Which operators carry a lower bound: one C–H σ bond and one C–N π bond of oxazole with its C4–H8 bond stretched to 2.50 Å

Oxazole (C₃H₃NO, SMILES c1cocn1, with its heavy atoms numbered from the left), with its C4–H8 bond stretched from 1.07 to 2.50 Å. Bond lengths in Å: C4–N 1.29. We keep 4 electrons in 4 localized RHF/6-31G orbitals, and freeze the other 32. Filled in the mean field: 1 = σ(C4–H8), 2 = π(C4–N). Empty: 3 = σ*(C4–H8), 4 = π*(C4–N).

Let a_p and b_p remove an up and a down electron from orbital p, and E_pq = a_p†a_q + b_p†b_q. Then H = Σ h_pq E_pq + ½ Σ (pq|rs) (E_pq E_rs − δ_qr E_ps) is defined by these rounded integrals, with h_pq = h_qp and (pq|rs) = (qp|rs) = (rs|pq). Any others are set to zero. That can drop small repulsion integrals, apart from their mean field, which we add to h. With that and the rounding, this H is only a model of the active space. Energies are in millihartree.
h11 = −1449, h22 = −1540, h33 = −1254, h44 = −1207, h13 = −233, h24 = −72
(11|11) = 450, (11|22) = 284, (11|33) = 443, (11|44) = 327, (22|22) = 491, (22|33) = 274, (22|44) = 465, (33|33) = 474, (33|44) = 314, (44|44) = 491
(12|12) = 13, (13|13) = 181, (14|14) = 24, (23|23) = 9, (24|24) = 132, (34|34) = 18
(11|13) = 47, (11|24) = 71, (22|13) = 98, (22|24) = −54, (33|13) = −8, (33|24) = 60, (44|13) = 126, (44|24) = 4
(12|14) = 17, (12|23) = 10, (12|34) = 14, (13|24) = 44, (14|23) = 13, (14|34) = 20, (23|34) = 11

E₀ is the lowest energy of this finite-basis H for 4 electrons with total spin 0. ⟨H⟩ is linear in the moments γ_pq = ⟨E_pq⟩ and Γ(pq|rs) = ⟨E_pq E_rs⟩ − δ_qr γ_ps, the spin-free one- and two-electron reduced density matrices (RDMs). As H is real, we can take the state to be real, with γ_pq = γ_qp and Γ(pq|rs) = Γ(rs|pq) = Γ(qp|sr). Minimizing ⟨H⟩ over all values of the moments that meet a chosen set of necessary conditions is a semidefinite program, and gives a lower bound (the variational 2-RDM method, or bootstrap).

Our operators are the excitations E_pq, the triplet excitations M_pq = √6 b_p†a_q, the singlet pairs S_pq = b_q a_p + b_p a_q, the triplet pairs T_pq = √6 a_q a_p, the hole pairs S† and T†, and c_p = √2 a_p and c†. The square roots only clear fractions. Averaging a state over all directions of its spin leaves γ and Γ unchanged, so we always do so, for trial states too. Then γ and Γ determine the averages of our operators' products, through ⟨a_p†a_q⟩ = γ_pq/2, ⟨a_p†b_r†b_s a_q⟩ = [2Γ(pq|rs) + Γ(ps|rq)]/6 and ⟨a_p†a_r†a_s a_q⟩ = [Γ(pq|rs) − Γ(ps|rq)]/6, and the same with a and b exchanged.

The N-representability conditions that we impose are:
- Sum rules, two for the number of electrons and one for the total spin: Σ γ_pp = 4, Σ_r Γ(pq|rr) = 3γ_pq and Σ_r Γ(pr|rq) = 0.
- The square O†O has ⟨O†O⟩ ≥ 0 for every real combination O of the operators in a chosen basis, so that their moment matrix ⟨A†B⟩ is positive semidefinite. It has a block for each type of operator, and the constant 1 counts as type E. Complete blocks give the P (S, T), Q (S†, T†) and G (E, M) conditions.

For a cubic operator O, the three-body terms cancel in the anticommutator {O†, O} = O†O + OO†, which we take as its square. So ⟨{O†, O}⟩ ≥ 0 is one more condition on the same moments (Erdahl). Cubic operators in the basis get blocks of their own, with entries ⟨{A†, B}⟩. The blocks Ec and Ma hold the products E_pq c_r (spin 1/2) and M_pq a_r (spin 3/2), and if complete they give the T2 condition. Sc and Ta hold S_pq c_r (spin 1/2) and T_pq a_r (spin 3/2), and give T1. Not all are independent, as S_pq c_r + S_qr c_p + S_rp c_q = 0.

This H is small enough to diagonalize, so we do that first. To make a trial state, we take the main kets of the exact lowest state, and optimize and round their amplitudes. This trial state, which we don't normalize, gives an upper bound. In its kets, pq creates the singlet pair a_p†b_q† + a_q†b_p†, and pp creates a_p†b_p†.
ψ = 500|11 22⟩ − 203|22 33⟩ − 81|11 44⟩ + 35|33 44⟩ + 28|12 34⟩ − 28|13 22⟩ + 14|11 24⟩ + 7|13 44⟩ − 7|24 33⟩ − 6|22 44⟩ + 3|13 24⟩
Its energy is U ≈ −4027.646, and its correlation energy, counted from its first ket, is 101. The orbitals hold 1.71, 1.94, 0.29 and 0.06 electrons. By the gap we mean U minus the lower bound, and by a gain or loss a rise or fall of the lower bound. We also use E₀ to judge our progress and decide when to stop.

With every linear and quadratic operator in the basis the gap is 3.13, and we keep those throughout. We start with all 116 cubic operators as well. The bound is then −4027.707, and the gap is 0.061. The question is which of our operators the bound needs, if we let the gap grow to a limit of about 2.4. Choices are made before rounding, and ties or very near ties are broken arbitrarily. Gains, losses and computed bounds follow from the rounded gaps, so a very small gain or loss shows as zero. Moments, matrix entries, weights and other diagnostics are each rounded from unrounded values, so they can disagree in the last digits, or show as zero when small. Numbers are computed in floating point unless they are called proved. Proved bounds are rounded outwards, and the windows between them come from the printed numbers, as do percentages. By the minimizer we mean the optimal moments, taken near their analytic centre if they aren't unique.

block | operators | gap without it | gap with no other cubic block
Ec | 64 | 0.230 | 0.064
Ma | 24 | 0.061 | 0.230
Sc | 24 | 0.061 | 0.230
Ta | 4 | 0.061 | 3.13

To make the search smaller, we first try removing each whole block, largest first, and do so unless the total loss would be too great. That removes blocks Ec, Ma and Ta, which leaves a gap of 0.230. We then try removing each operator in turn, and drop S11c2, S14c3, S23c1, S23c4 and S24c1, which add little. That leaves a gap of 0.231. From here we remove one operator at a time. Removing an operator is like adding an infinite ε to its diagonal entry in the moment matrix. As ε grows, the bound falls at the rate Z, the operator's diagonal entry in the certificate's Gram matrix. But Z shrinks as other operators take over, at first over the range r = −Z/(dZ/dε). So Zr is a rough guide to the loss. It is usually too low, and far too low if the others can't take over fully. One extra solve gives Z and r for every operator, from the interior-point solver's Hessian on the central path at a barrier weight of gap/200. The first time, we try every removal by solving again. After that we try the four with the least Zr, five at random, and those that lost least when last tried. We take the one that loses least, and the tables show it with a random sample of the others that we tried.

Next we remove S33c1, which leaves a gap of 0.234.

With 18 operators left, the gap is 0.234. We try 9 removals, and show 5.
operator | Z | r | Zr | loss
S11c3 | 8.8 | 0.00036 | 0.003 | 0.008
S12c3 | 7.7 | 0.0012 | 0.009 | 0.013
S13c2 | 33 | 0.00027 | 0.009 | 0.007
S24c3 | 31 | 0.00022 | 0.007 | 0.007
S44c1 | 1.0 | 0.064 | 0.064 | 0.119
We remove S13c2, which takes three electrons from σ(C4–H8), π(C4–N) and σ*(C4–H8). That makes S13c4 matter more: its loss rises from 0.078 to 0.285.
The new minimizer has Γ(23|32) = −0.284 (−0.280 in ψ; coefficient 9 in ⟨H⟩, counting every term with this moment) and γ44 = 0.0639 (0.0630 in ψ). For A = S13c2, B = S44c2, C = S12c3 and D = S33c2,
⟨{A†, A}⟩ = 4 − 2γ11 − 2γ22 − 2γ33 + Γ(11|22) + 2Γ(11|33) + 2Γ(13|31) + Γ(22|33) = 0.03043
⟨{A†, B}⟩ = 4Γ(14|34) = 0.00530, ⟨{B†, B}⟩ = 8 − 4γ22 − 8γ44 + 4Γ(22|44) + 4Γ(44|44) = 0.00170
⟨{A†, C}⟩ = −2 + γ11 + γ22 + γ33 − Γ(11|22) − Γ(11|33) − Γ(12|21) − Γ(13|31) + Γ(23|32) = −0.02841, ⟨{B†, C}⟩ = −2Γ(14|34) = −0.00265, ⟨{C†, C}⟩ = 4 − 2γ11 − 2γ22 − 2γ33 + 2Γ(11|22) + Γ(11|33) + 2Γ(12|21) + Γ(22|33) = 0.0446
⟨{A†, D}⟩ = −4γ13 + 2Γ(13|22) + 4Γ(13|33) = 0.17954, ⟨{B†, D}⟩ = 4Γ(34|34) = 0.0427, ⟨{C†, D}⟩ = 2γ13 − 2Γ(12|23) − 2Γ(13|22) − 2Γ(13|33) = −0.1015, ⟨{D†, D}⟩ = 8 − 4γ22 − 8γ33 + 4Γ(22|33) + 4Γ(33|33) = 1.300
So O = A + 0.7B + 0.4C − 0.13D has ⟨{O†, O}⟩ = −0.00032, against 0.00070 in ψ.

Next we remove S33c2, which leaves a gap of 0.242.

With 16 operators left, the gap is 0.242. We try 10 removals, and show 8.
operator | Z | r | Zr | loss
S11c3 | 10 | 0.00066 | 0.007 | 0.034
S12c3 | 1.7 | 0.0053 | 0.009 | 0.018
S13c4 | 133 | 0.013 | 1.7 | 0.285
S14c2 | 23 | 0.00042 | 0.010 | 0.028
S24c3 | 41 | 0.00058 | 0.024 | 0.034
S34c2 | 66 | 0.0021 | 0.14 | 0.267
S44c2 | 25 | 0.0023 | 0.058 | 0.074
S44c3 | 0.075 | 0.41 | 0.031 | 0.082
We remove S12c3, which takes three electrons from σ(C4–H8), π(C4–N) and σ*(C4–H8).
The new minimizer has Γ(22|24) = 0.0612 (0.0594 in ψ; coefficient −108 in ⟨H⟩) and γ44 = 0.0639 (0.0630 in ψ). For A = S22c4, B = S44c2, C = S12c3 and D = S33c4,
⟨{A†, A}⟩ = 8 − 8γ22 − 4γ44 + 4Γ(22|22) + 4Γ(22|44) = 0.00176
⟨{A†, B}⟩ = 4γ24 − 4Γ(22|24) − 4Γ(24|44) = −0.00051, ⟨{B†, B}⟩ = 8 − 4γ22 − 8γ44 + 4Γ(22|44) + 4Γ(44|44) = 0.00193
⟨{A†, C}⟩ = 2Γ(12|34) = −0.00725, ⟨{B†, C}⟩ = −2Γ(14|34) = −0.00304, ⟨{C†, C}⟩ = 4 − 2γ11 − 2γ22 − 2γ33 + 2Γ(11|22) + Γ(11|33) + 2Γ(12|21) + Γ(22|33) = 0.0446
⟨{A†, D}⟩ = 4Γ(23|23) = −0.039, ⟨{B†, D}⟩ = −4Γ(23|43) = 0.003, ⟨{C†, D}⟩ = −2Γ(13|24) − 2Γ(14|23) = 0.383, ⟨{D†, D}⟩ = 8 − 8γ33 − 4γ44 + 4Γ(33|33) + 4Γ(33|44) = 6.57
So O = A + 0.7B + 0.3C − 0.01D has ⟨{O†, O}⟩ = −0.00052, against 0.00033 in ψ.

With 15 operators left, the gap is 0.260. We try 7 removals, and show 6.
operator | Z | r | Zr | loss
S11c3 | 18 | 0.0010 | 0.018 | 0.022
S12c4 | 43 | 0.00048 | 0.021 | 0.072
S14c2 | 24 | 0.00041 | 0.010 | 0.028
S24c3 | 37 | 0.00050 | 0.019 | 0.027
S33c4 | 0.042 | 0.64 | 0.027 | 0.087
S34c2 | 62 | 0.0017 | 0.11 | 0.251
We remove S11c3, which takes three electrons from σ(C4–H8) and σ*(C4–H8).
The new minimizer has Γ(12|12) = 0.009 (0.003 in ψ; coefficient 13 in ⟨H⟩). For A = S11c3, B = S12c4, C = S22c3 and D = S44c3,
⟨{A†, A}⟩ = 8 − 8γ11 − 4γ33 + 4Γ(11|11) + 4Γ(11|33) = 0.0004
⟨{A†, B}⟩ = 2Γ(12|34) = −0.0035, ⟨{B†, B}⟩ = 4 − 2γ11 − 2γ22 − 2γ44 + 2Γ(11|22) + Γ(11|44) + 2Γ(12|21) + Γ(22|44) = 0.040
⟨{A†, C}⟩ = 4Γ(12|12) = 0.035, ⟨{B†, C}⟩ = 2Γ(12|43) = −0.195, ⟨{C†, C}⟩ = 8 − 8γ22 − 4γ33 + 4Γ(22|22) + 4Γ(22|33) = 1.31
⟨{A†, D}⟩ = 4Γ(14|14) = −0.115, ⟨{B†, D}⟩ = −2Γ(13|24) − 2Γ(14|23) = 0.38, ⟨{C†, D}⟩ = 4Γ(24|24) = −1.27, ⟨{D†, D}⟩ = 8 − 4γ33 − 8γ44 + 4Γ(33|44) + 4Γ(44|44) = 6.59
So O = A − 0.5B − 0.07C + 0.03D has ⟨{O†, O}⟩ = −0.0053, against 0.0013 in ψ.

With 14 operators left, the gap is 0.282. We try 8 removals, and show 7.
operator | Z | r | Zr | loss
S12c4 | 26 | 0.00060 | 0.016 | 0.073
S14c2 | 17 | 0.00048 | 0.008 | 0.018
S22c1 | 0.11 | 0.58 | 0.064 | 0.133
S22c4 | 38 | 0.013 | 0.49 | 0.135
S24c3 | 62 | 0.0013 | 0.081 | 0.073
S33c4 | 0.053 | 0.73 | 0.039 | 0.099
S44c3 | 0.079 | 0.47 | 0.037 | 0.088
We remove S14c2, which takes three electrons from σ(C4–H8), π(C4–N) and π*(C4–N). That makes S12c4 matter more: its loss rises from 0.073 to 0.503.
The new minimizer has Γ(33|44) = 0.017 (0.027 in ψ) and Γ(13|44) = −0.009 (−0.005 in ψ; coefficient 252 in ⟨H⟩). For A = S34c2, B = S14c2, C = S44c1 and D = S22c1,
⟨{A†, A}⟩ = 4 − 2γ22 − 2γ33 − 2γ44 + Γ(22|33) + Γ(22|44) + 2Γ(33|44) + 2Γ(34|43) = 0.04057
⟨{A†, B}⟩ = −2γ13 + Γ(13|22) + 2Γ(13|44) + 2Γ(14|43) = −0.01345, ⟨{B†, B}⟩ = 4 − 2γ11 − 2γ22 − 2γ44 + Γ(11|22) + 2Γ(11|44) + 2Γ(14|41) + Γ(22|44) = 0.01498
⟨{A†, C}⟩ = 2Γ(12|43) = −0.1954, ⟨{B†, C}⟩ = 2γ24 + 2Γ(12|41) − 2Γ(24|44) = 0.0193, ⟨{C†, C}⟩ = 8 − 4γ11 − 8γ44 + 4Γ(11|44) + 4Γ(44|44) = 1.315
⟨{A†, D}⟩ = −2Γ(13|24) − 2Γ(14|23) = 0.3825, ⟨{B†, D}⟩ = 2γ24 − 2Γ(11|24) − 2Γ(12|41) − 2Γ(22|24) = −0.0836, ⟨{C†, D}⟩ = 4Γ(24|24) = −1.265, ⟨{D†, D}⟩ = 8 − 4γ11 − 8γ22 + 4Γ(11|22) + 4Γ(22|22) = 6.59
So O = A + 0.6B + 0.11C − 0.03D has ⟨{O†, O}⟩ = −0.00037, against 0.00058 in ψ.

With 13 operators left, the gap is 0.300. We try 11 removals, and show 6.
operator | Z | r | Zr | loss
S12c4 | 36 | 0.0053 | 0.19 | 0.503
S22c3 | 0.31 | 0.19 | 0.059 | 0.136
S22c4 | 38 | 0.014 | 0.53 | 0.197
S24c3 | 81 | 0.0044 | 0.36 | 0.185
S33c4 | 0.058 | 0.70 | 0.041 | 0.098
S44c3 | 0.038 | 1.9 | 0.072 | 0.076
We remove S44c3, which takes three electrons from σ*(C4–H8) and π*(C4–N).
The new minimizer has Γ(33|44) = 0.017 (0.027 in ψ) and Γ(23|32) = −0.284 (−0.280 in ψ; coefficient 9 in ⟨H⟩). For A = S24c3, B = S34c2, C = S22c3 and D = S44c3,
⟨{A†, A}⟩ = 4 − 2γ22 − 2γ33 − 2γ44 + Γ(22|33) + 2Γ(22|44) + 2Γ(24|42) + Γ(33|44) = 0.01345
⟨{A†, B}⟩ = −2 + γ22 + γ33 + γ44 − Γ(22|44) + Γ(23|32) − Γ(24|42) − Γ(33|44) − Γ(34|43) = −0.0209, ⟨{B†, B}⟩ = 4 − 2γ22 − 2γ33 − 2γ44 + Γ(22|33) + Γ(22|44) + 2Γ(33|44) + 2Γ(34|43) = 0.0412
⟨{A†, C}⟩ = −4γ24 + 4Γ(22|24) + 2Γ(24|33) = 0.080, ⟨{B†, C}⟩ = 2γ24 − 2Γ(22|24) − 2Γ(23|34) − 2Γ(24|33) = −0.060, ⟨{C†, C}⟩ = 8 − 8γ22 − 4γ33 + 4Γ(22|22) + 4Γ(22|33) = 1.32
⟨{A†, D}⟩ = −4γ24 + 2Γ(24|33) + 4Γ(24|44) = −0.210, ⟨{B†, D}⟩ = 2γ24 + 2Γ(23|34) − 2Γ(24|44) = 0.125, ⟨{C†, D}⟩ = 4Γ(24|24) = −1.27, ⟨{D†, D}⟩ = 8 − 4γ33 − 8γ44 + 4Γ(33|44) + 4Γ(44|44) = 6.59
So O = A + 0.4B − 0.02C + 0.02D has ⟨{O†, O}⟩ = −0.0011, against 0.00003 in ψ.

With 12 operators left, the gap is 0.376. We try 7 removals, and show 6.
operator | Z | r | Zr | loss
S12c4 | 27 | 0.014 | 0.38 | 0.626
S13c4 | 123 | 0.0045 | 0.55 | 0.256
S22c1 | 0.15 | 2.8 | 0.42 | 0.753
S24c3 | 18 | 0.0015 | 0.027 | 0.109
S33c4 | 0.055 | 0.62 | 0.034 | 0.068
S34c1 | 17 | 0.010 | 0.17 | 0.235
We remove S33c4, which takes three electrons from σ*(C4–H8) and π*(C4–N).
The new minimizer has γ44 = 0.0653 (0.0630 in ψ) and Γ(12|12) = 0.008 (0.003 in ψ; coefficient 13 in ⟨H⟩). For A = S22c4, B = S11c4 and C = S33c4,
⟨{A†, A}⟩ = 8 − 8γ22 − 4γ44 + 4Γ(22|22) + 4Γ(22|44) = 0.0013
⟨{A†, B}⟩ = 4Γ(12|12) = 0.0305, ⟨{B†, B}⟩ = 8 − 8γ11 − 4γ44 + 4Γ(11|11) + 4Γ(11|44) = 1.30
⟨{A†, C}⟩ = 4Γ(23|23) = −0.025, ⟨{B†, C}⟩ = 4Γ(13|13) = −2.74, ⟨{C†, C}⟩ = 8 − 8γ33 − 4γ44 + 4Γ(33|33) + 4Γ(33|44) = 6.57
So O = A − 0.13B − 0.05C has ⟨{O†, O}⟩ = −0.0014, against 0.00031 in ψ.

With 11 operators left, the gap is 0.444. We try 8 removals, and show 5.
operator | Z | r | Zr | loss
S11c4 | 1.2 | 1.0 | 1.2 | 0.283
S22c1 | 0.16 | 3.0 | 0.48 | 0.833
S22c4 | 31 | 0.0091 | 0.28 | 0.111
S24c3 | 8.0 | 0.0019 | 0.015 | 0.137
S44c2 | 30 | 0.0086 | 0.26 | 0.156
We remove S22c4, which takes three electrons from π(C4–N) and π*(C4–N). That makes S34c1 matter more: its loss rises from 0.254 to 0.338.
The new minimizer has γ44 = 0.0651 (0.0630 in ψ). For A = S22c4 and B = S11c4,
⟨{A†, A}⟩ = 8 − 8γ22 − 4γ44 + 4Γ(22|22) + 4Γ(22|44) = −0.0003
⟨{A†, B}⟩ = 4Γ(12|12) = 0.050, ⟨{B†, B}⟩ = 8 − 8γ11 − 4γ44 + 4Γ(11|11) + 4Γ(11|44) = 1.29
So O = A − 0.04B has ⟨{O†, O}⟩ = −0.0022, against 0.0019 in ψ.

With 10 operators left, the gap is 0.555. We try 7 removals, and show 5.
operator | Z | r | Zr | loss
S11c4 | 1.2 | 0.90 | 1.1 | 0.394
S22c3 | 0.27 | 0.34 | 0.092 | 0.181
S34c1 | 19 | 0.018 | 0.34 | 0.338
S34c2 | 54 | 0.021 | 1.1 | 1.207
S44c2 | 18 | 0.0056 | 0.10 | 0.084
We remove S44c2, which takes three electrons from π(C4–N) and π*(C4–N).
The new minimizer has γ44 = 0.0653 (0.0630 in ψ) and Γ(12|34) = −0.010 (−0.002 in ψ; coefficient 28 in ⟨H⟩). For A = S44c2 and B = S34c1,
⟨{A†, A}⟩ = 8 − 4γ22 − 8γ44 + 4Γ(22|44) + 4Γ(44|44) = 0.002
⟨{A†, B}⟩ = 2Γ(12|34) = −0.021, ⟨{B†, B}⟩ = 4 − 2γ11 − 2γ33 − 2γ44 + Γ(11|33) + Γ(11|44) + 2Γ(33|44) + 2Γ(34|43) = 0.049
So O = A + 0.4B has ⟨{O†, O}⟩ = −0.0070, against 0.0044 in ψ.

With 9 operators left, the gap is 0.639. We try 8 removals, and show 6.
operator | Z | r | Zr | loss
S11c4 | 1.1 | 0.72 | 0.79 | 0.314
S12c4 | 30 | 0.019 | 0.57 | 0.771
S22c1 | 0.15 | 2.9 | 0.44 | 0.823
S22c3 | 0.25 | 0.33 | 0.083 | 0.163
S24c3 | 15 | 0.0022 | 0.033 | 0.119
S44c1 | 1.3 | 0.85 | 1.1 | 1.145
We remove S24c3, which takes three electrons from π(C4–N), σ*(C4–H8) and π*(C4–N).
The new minimizer has Γ(12|23) = 0.070 (0.061 in ψ; coefficient 20 in ⟨H⟩) and Γ(14|43) = −0.009 (−0.003 in ψ; coefficient 40 in ⟨H⟩). For A = S24c3, B = S12c4 and C = S44c1,
⟨{A†, A}⟩ = 4 − 2γ22 − 2γ33 − 2γ44 + Γ(22|33) + 2Γ(22|44) + 2Γ(24|42) + Γ(33|44) = 0.014
⟨{A†, B}⟩ = γ13 − Γ(12|23) − Γ(13|22) + Γ(14|43) = −0.024, ⟨{B†, B}⟩ = 4 − 2γ11 − 2γ22 − 2γ44 + 2Γ(11|22) + Γ(11|44) + 2Γ(12|21) + Γ(22|44) = 0.044
⟨{A†, C}⟩ = 2Γ(13|42) = 0.086, ⟨{B†, C}⟩ = 2γ24 − 2Γ(11|24) − 2Γ(12|41) − 2Γ(24|44) = 0.06, ⟨{C†, C}⟩ = 8 − 4γ11 − 8γ44 + 4Γ(11|44) + 4Γ(44|44) = 1.30
So O = A + 0.6B − 0.1C has ⟨{O†, O}⟩ = −0.010, against 0.0045 in ψ.

With 8 operators left, the gap is 0.758. We try 7 removals.
operator | Z | r | Zr | loss
S11c4 | 1.1 | 1.1 | 1.2 | 0.471
S12c4 | 26 | 0.015 | 0.39 | 0.658
S13c4 | 92 | 0.023 | 2.1 | 0.471
S22c1 | 0.15 | 3.0 | 0.45 | 0.879
S22c3 | 0.24 | 0.29 | 0.070 | 0.124
S34c1 | 12 | 0.035 | 0.42 | 0.430
S34c2 | 62 | 0.035 | 2.2 | 1.192
We remove S22c3, which takes three electrons from π(C4–N) and σ*(C4–H8). That makes S34c2 matter more: its loss rises from 1.192 to 2.19.

With 7 operators left, the gap is 0.882. We try 6 removals.
operator | Z | r | Zr | loss
S11c4 | 1.0 | 1.1 | 1.1 | 0.572
S12c4 | 11 | 0.044 | 0.48 | 0.723
S13c4 | 94 | 0.031 | 2.9 | 0.572
S22c1 | 0.15 | 3.0 | 0.45 | 0.837
S34c1 | 16 | 0.045 | 0.72 | 0.544
S44c1 | 1.5 | 1.0 | 1.5 | 1.673
We remove S34c1, which takes three electrons from σ(C4–H8), σ*(C4–H8) and π*(C4–N).
The new minimizer has γ33 = 0.300 (0.295 in ψ) and Γ(13|31) = −0.006 (−0.001 in ψ; coefficient 181 in ⟨H⟩). For A = S13c4, B = S34c1 and C = S11c4,
⟨{A†, A}⟩ = 4 − 2γ11 − 2γ33 − 2γ44 + 2Γ(11|33) + Γ(11|44) + 2Γ(13|31) + Γ(33|44) = 0.028
⟨{A†, B}⟩ = −2 + γ11 + γ33 + γ44 − Γ(11|33) − Γ(13|31) + Γ(14|41) − Γ(33|44) − Γ(34|43) = −0.035, ⟨{B†, B}⟩ = 4 − 2γ11 − 2γ33 − 2γ44 + Γ(11|33) + Γ(11|44) + 2Γ(33|44) + 2Γ(34|43) = 0.051
⟨{A†, C}⟩ = −4γ13 + 4Γ(11|13) + 2Γ(13|44) = −0.186, ⟨{B†, C}⟩ = 2γ13 − 2Γ(11|13) − 2Γ(13|44) − 2Γ(14|43) = 0.11, ⟨{C†, C}⟩ = 8 − 8γ11 − 4γ44 + 4Γ(11|11) + 4Γ(11|44) = 1.25
So O = A + 0.4B + 0.1C has ⟨{O†, O}⟩ = −0.0077, against 0.00031 in ψ.

With 6 operators left, the gap is 1.426. We try 6 removals.
operator | Z | r | Zr | loss
S11c4 | 0.41 | 0.21 | 0.086 | 0.028
S12c4 | 8.9 | 0.037 | 0.33 | 0.522
S13c4 | 18 | 0.0054 | 0.10 | 0.028
S22c1 | 0.14 | 2.7 | 0.38 | 0.749
S34c2 | 67 | 0.15 | 10 | 1.65
S44c1 | 1.6 | 0.92 | 1.5 | 1.358
We remove S11c4, which takes three electrons from σ(C4–H8) and π*(C4–N).

Next we remove S13c4, which leaves a gap of 1.454.

We stop at four operators, the fewest that we set out to keep. The cheapest further removal, of S12c4, would leave a gap of 1.948. We end with these 4 cubic operators, for which the bound is −4029.100 and the gap is 1.454:
Block Sc: S12c4, S22c1, S34c2, S44c1

Losses don't add. Two operators that can stand in for each other lose more together than the sum, and two that need each other lose less. We try all 6 pairs that share an orbital or a block:
A | B | without A | without B | without both
S12c4 | S22c1 | 0.494 | 0.738 | 0.948
S12c4 | S34c2 | 0.494 | 1.68 | 1.68
S12c4 | S44c1 | 0.494 | 1.354 | 1.423
S22c1 | S34c2 | 0.738 | 1.68 | 1.68
S22c1 | S44c1 | 0.738 | 1.354 | 1.68
S34c2 | S44c1 | 1.68 | 1.354 | 1.68

For comparison, a greedy search upwards from no cubic operators picks these, with the gap after each: M31a4 and M42a4 → 1.929; M41a3 → 1.526; M13a4 → 1.287.

The dual solution is a certificate: it writes ⟨H⟩ as the bound plus nonnegative terms, such as weighted squares. A term's slack is its value in ψ, so the slacks add up to the gap and show where the bound, or ψ, falls short. In a tight certificate, an operator's square can therefore have a large weight only if the operator nearly annihilates ψ. A certificate's split into squares isn't unique, so squares that we quote in different places can come from different splits.

The sum-of-squares certificate for the conditions that we chose, rounded to rational numbers and verified in exact arithmetic, proves E₀ ≥ −4029.101. These are some of its main squares:
weight | operator | slack
150 | E33 + 0.95 E11 + 0.64 E24 − 1.98 + … | 0.21
87 | E24 + 0.87 E13 + 0.4 E31 + 0.19 E42 + … | 0.20
85 | S44 + 0.16 S22 + 0.1 S13 + 0.1 S24 + … | 0.17
52 | S33 + 0.39 S11 − 0.26 S13 + 0.06 S24 + … | 0.03
45 | S13† + 0.51 S11† + 0.29 S24† + 0.15 S33† + … | 0.12
69 | S34c2 − 0.35 S12c4 + 0.15 S44c1 − 0.05 S22c1 | 0.15
To see why S33 and S11 go together, note that S33|22 33⟩ = S11|11 22⟩. These kets have amplitudes −203 and 500 in ψ, so they cancel in S33 + 0.41 S11. Its square averages to 0.0001 in ψ, against 0.56 for S33 alone.
Note that S11†|22 33⟩ = S33†|11 22⟩. These kets have amplitudes −203 and 500 in ψ, so they cancel in S11† + 0.41 S33†. Its square averages to 0.0007 in ψ, against 0.56 for S11† alone.
Note that (S34c2)†|12 34⟩ = (S44c1)†|22 33⟩ and (S34c2)†|13 24⟩ = −0.5 (S44c1)†|22 33⟩. In ψ, |12 34⟩, |13 24⟩ and |22 33⟩ have amplitudes 28, 3 and −203, so they cancel in the adjoint of S34c2 + 0.13 S44c1. Its square averages to 0.010 in ψ, against 0.039 for S34c2 alone.

With the trial state, we have proved −4029.101 ≤ E₀ ≤ −4027.646, a window of 1.455, or 1.4% of ψ's correlation energy. Our earlier diagonalization gave E₀ ≈ −4027.667, so the lower bound is off by 1.434 and the upper by 0.021.